Li²⁺ in a spherical cavity: local-energy bounds

In atomic units, H = −½∇² − 3/r acts in the 3D continuum region r < 1.5, with ψ = 0 at r = 1.5. Bound E, the lowest level with ℓ = 0, from both sides. Levels are counted within that sector.

Bounds, including intermediate ones, are rounded outwards (lower ones down, upper ones up). Gaps and shortfalls come from the printed numbers.

Removing the wall at r = 1.5 lowers every level, to the Coulomb level n = 1, so E ≥ −3²/(2·1²) = −4.500. The tangent 3/r ≤ (1/8)/r² + 18 turns the empty cavity's Bessel order 1/2 into 0. That function's first positive zero exceeds 2.404, so E ≥ 2.404²/4.5 − 18 ≥ −16.72.

Put r = 1.5x and write the radial function as f(x). On 0 < x < 1,
  Hf = [−2x f″ − 4f′ − 18f]/(9x).
The boundary condition is f(1) = 0. If f > 0 inside, E lies between the extremes of the local energy e = Hf/f (Barta). For e to stay finite, f needs f′(0) = −(9/2)f(0) (the cusp) and f″(1) = −2f′(1).

For f = a₀ + a₁x + a₂x² + a₃x³ that means 9a₀ + 2a₁ = 0, a₀ + a₁ + a₂ + a₃ = 0 and a₁ + 3a₂ + 6a₃ = 0, so f = 2 − 9x + 11x² − 4x³ = (1 − x)(2 − 7x + 4x²). It has a zero between 0 and 1/2, since f(1/2) = −1/4, and gives no bound.

Degree 6 allows:
  f = (1 − x)(14 − 49x + 83x² − 78x³ + 39x⁴ − 8x⁵) = 14 − 63x + 132x² − 161x³ + 117x⁴ − 47x⁵ + 8x⁶,
  f′ = −63 + 264x − 483x² + 468x³ − 235x⁴ + 48x⁵,
  f″ = 264 − 966x + 1404x² − 940x³ + 240x⁴,
  9x·Hf = −450x + 1488x² − 1782x³ + 714x⁴ + 174x⁵ − 144x⁶,
  e = (−150 + 346x − 248x² − 10x³ + 48x⁴)/(42 − 147x + 249x² − 234x³ + 117x⁴ − 24x⁵).
Expand both polynomials in x^j(1 − x)^(5 − j):
j | numerator | denominator | ratio
0 | −150 | 42 | −3.57
1 | −404 | 63 | −6.41
2 | −364 | 81 | −4.49
3 | −178 | 51 | −3.49
4 | −82 | 18 | −4.56
5 | −14 | 3 | −4.67
The denominators are positive, so f has no other zero and e is a weighted mean of the ratios. Rows 1 and 3, rounded outwards, prove −6.42 ≤ E ≤ −3.49. Subdivision sharpens that to −4.69 ≤ E ≤ −3.57, with e least near x = 0.40.

Degree 7 does better:
  f = (1 − x)(14 − 49x + 89x² − 102x³ + 75x⁴ − 32x⁵ + 6x⁶) = 14 − 63x + 138x² − 191x³ + 177x⁴ − 107x⁵ + 38x⁶ − 6x⁷,
  f′ = −63 + 276x − 573x² + 708x³ − 535x⁴ + 228x⁵ − 42x⁶,
  f″ = 276 − 1146x + 2124x² − 2140x³ + 1140x⁴ − 252x⁵,
  9x·Hf = −522x + 2100x² − 3642x³ + 3234x⁴ − 1266x⁵ − 12x⁶ + 108x⁷,
  e = (−174 + 526x − 688x² + 390x³ − 32x⁴ − 36x⁵)/(42 − 147x + 267x² − 306x³ + 225x⁴ − 96x⁵ + 18x⁶).
Expand both polynomials in x^j(1 − x)^(6 − j):
j | numerator | denominator | ratio
0 | −174 | 42 | −4.143
1 | −518 | 105 | −4.933
2 | −668 | 162 | −4.123
3 | −582 | 132 | −4.409
4 | −340 | 69 | −4.928
5 | −96 | 21 | −4.571
6 | −14 | 3 | −4.667
Rows 1 and 2, rounded outwards, prove −4.934 ≤ E ≤ −4.123. Subdivision sharpens that to −4.667 ≤ E ≤ −4.142, with e least at x = 1.

The next level in the sector is Δ ≈ 6.70 higher. Polynomials fitted to flatten e about a numerical solution's energy, checked exactly, give:
degree | lower | upper | gap/Δ | seconds
5 | −5.5 | −2.9 | 0.39 | 0.006
7 | −4.471 | −4.375 | 0.014 | 0.01
9 | −4.4310 | −4.4287 | 3.4e-4 | 0.01
11 | −4.429864 | −4.429833 | 4.6e-6 | 0.02
14 | −4.429848862 | −4.429848838 | 3.6e-9 | 0.03

At E ≈ −4.430 the eigenfunction's series begins 1 − 4.5x + 10.1x² − 15.0x³ + 16.8x⁴ − 15.0x⁵, and f/14 begins 1 − 4.5x + 9.86x² − 13.6x³ + 12.6x⁴ − 7.64x⁵. The printed f of degree 7 has ⟨r⟩ ≈ 0.4624, against 0.4668 for the eigenfunction (both uncertified). Its bounds are 0.078 Δ apart, while its mean energy is only 8.7e-5 Δ above E (from unrounded values). The comparison bounds fall short of the best upper bound by 0.010 Δ (free atom) and 1.8 Δ (inverse-square tangent).

The sector's lowest level of H + g/r is concave in g, with slope ⟨1/r⟩. Local-energy bounds put it above −4.1225 at g = 0.1, above −4.7456 at g = −0.1 and below −4.4298 at g = 0. The two chords give 3.073 ≤ ⟨1/r⟩ ≤ 3.158. By the virial theorem the mean pressure on the wall is P = (2E + 3⟨1/r⟩)/(13.5π), so 0.0084 ≤ P ≤ 0.0145.